The best order of 6 unequal line charges in a linear harmonic trap

6 classical particles move on the x axis: 3 of kind A (charge q = 2, trap energy 0.5x²) and 3 of kind B (charge q = 3, trap energy 0.5x²). A pair at distance r adds −qq′ ln r. Find the order in the ground state, and enclose its energy E₀.

Bounds, including the cost of other orders, are rounded outwards (lower ones down, upper ones up), and the closest rival's energy down and its slack up. Percentages come from the printed bounds.

Clusters first. Write each trap energy as kx²/2. The k total 6, so Lagrange's identity bounds the trap energy below by Σ_pairs kk′r²/12, and each pair can be minimized alone.
pair | number | energy | best r | minimum
AA | 3 | (1/12)r² − 4 ln r | 4.899 | −4.3561
AB | 9 | (1/12)r² − 6 ln r | 6 | −7.7506
BB | 3 | (1/12)r² − 9 ln r | 7.348 | −13.4504
So E₀ ≥ −123.18. The sum of a triple's three such pair energies has the minimum (certified as below) AAA −11.682 (×1), AAB −18.471 (×9), BAB −27.706 (×9), BBB −37.232 (×1). Each pair lies in 4 triples, and dividing the total by 4 gives E₀ ≥ −116.13. The 15 clusters of 4, divided by 6, give −111.02. The 6 clusters of 5, divided by 4, give −106.82.

In a fixed order each pair energy is convex in x′ − x, so it lies above its tangent at trial positions, a constant force qq′/r. The particles then decouple. With G the net force on one from the others, minimizing kx²/2 − Gx gives E ≥ E_trial − Σ (kx − G)²/(2k) for that whole order. Take BAAABB at −5.9, −2.9, −1.1, 0.7, 3.1, 6.2. For each later particle, a row gives the distance, the pair energy and the force on that particle.
B₁ | 3, −6.5917, 2 | 4.8, −9.4117, 1.25 | 6.6, −11.3224, 0.909 | 9, −19.775, 1 | 12.1, −22.4388, 0.744
A₂ | 1.8, −2.3511, 2.222 | 3.6, −5.1237, 1.111 | 6, −10.7506, 1 | 9.1, −13.2496, 0.659
A₃ | 1.8, −2.3511, 2.222 | 4.2, −8.6105, 1.429 | 7.3, −11.9272, 0.822
A₄ | 2.4, −5.2528, 2.5 | 5.5, −10.2285, 1.091
B₅ | 3.1, −10.1826, 2.903
particle | G | kx | slack
B₁ | −5.903 | −5.9 | 4.5×10⁻⁶
A₂ | −2.992 | −2.9 | 0.0042
A₃ | −1.001 | −1.1 | 0.0049
A₄ | 0.651 | 0.7 | 0.0012
B₅ | 3.026 | 3.1 | 0.0027
B₆ | 6.219 | 6.2 | 0.00018
The rows' pair energies sum to −69.5396 − 31.475 − 22.8888 − 15.4813 − 10.1826, and the trap adds 46.4850. The minimum for BAAABB is therefore in [−103.096, −103.082].

trial for BAAABB | lower | upper | gap/(Σ_pairs qq′)
equal spacing 2.4 from −6, matched to the equilibrium | −107.5 | −101.3 | 6.7%
equilibrium rounded to 0.1 | −103.096 | −103.082 | 0.015%
equilibrium rounded to 0.01 | −103.08627 | −103.08577 | 0.00054%
equilibrium rounded to 0.001 | −103.0858833 | −103.0858777 | 6.0×10⁻⁶%
Here Σ_pairs qq′ = 93. Measured from the final upper bound, the cluster bounds leave 22%, 14%, 8.5% and 4.0%.

The closest rival, BAABAB, taken at −6, −3, −1.2, 1, 3.1, 6, has the unbalanced forces 0.055, −0.045, 0.181, −0.144, −0.067, 0.119, so it can't go below its energy less its slack, −101.426 − 0.039 = −101.465. Certifying all 10 orders (up to reflection) at their equilibria, in interval arithmetic, took 0.02 s.
rank | order | spacings | E, at least
1 | BAAABB | 2.98, 1.84, 1.77, 2.39, 3.12 | −103.0858792
2 | BAABAB | 2.98, 1.84, 2.14, 2.10, 2.96 | −101.44
3 | ABAABB | 2.12, 2.37, 1.79, 2.40, 3.12 | −98.80
4 | ABABAB | 2.11, 2.38, 2.16, 2.10, 2.96 | −97.10
5 | ABBAAB | 2.09, 2.66, 2.15, 1.83, 2.97 | −97.05
6 | AABABB | 1.97, 2.02, 2.18, 2.40, 3.11 | −96.79
7 | AAABBB | 1.99, 1.78, 2.10, 2.71, 3.09 | −96.40
8 | AABBAB | 1.96, 2.01, 2.57, 2.09, 2.95 | −95.04
9 | ABABBA | 2.10, 2.38, 2.17, 2.65, 2.08 | −92.68
10 | AABBBA | 1.96, 2.00, 2.58, 2.65, 2.07 | −90.57
The first equilibrium's energy is at most −103.0858791. So −103.0858792 ≤ E₀ ≤ −103.0858791, and the ground state is BAAABB. Any inequivalent order costs at least 1.6 more, about 1.7% of Σ_pairs qq′.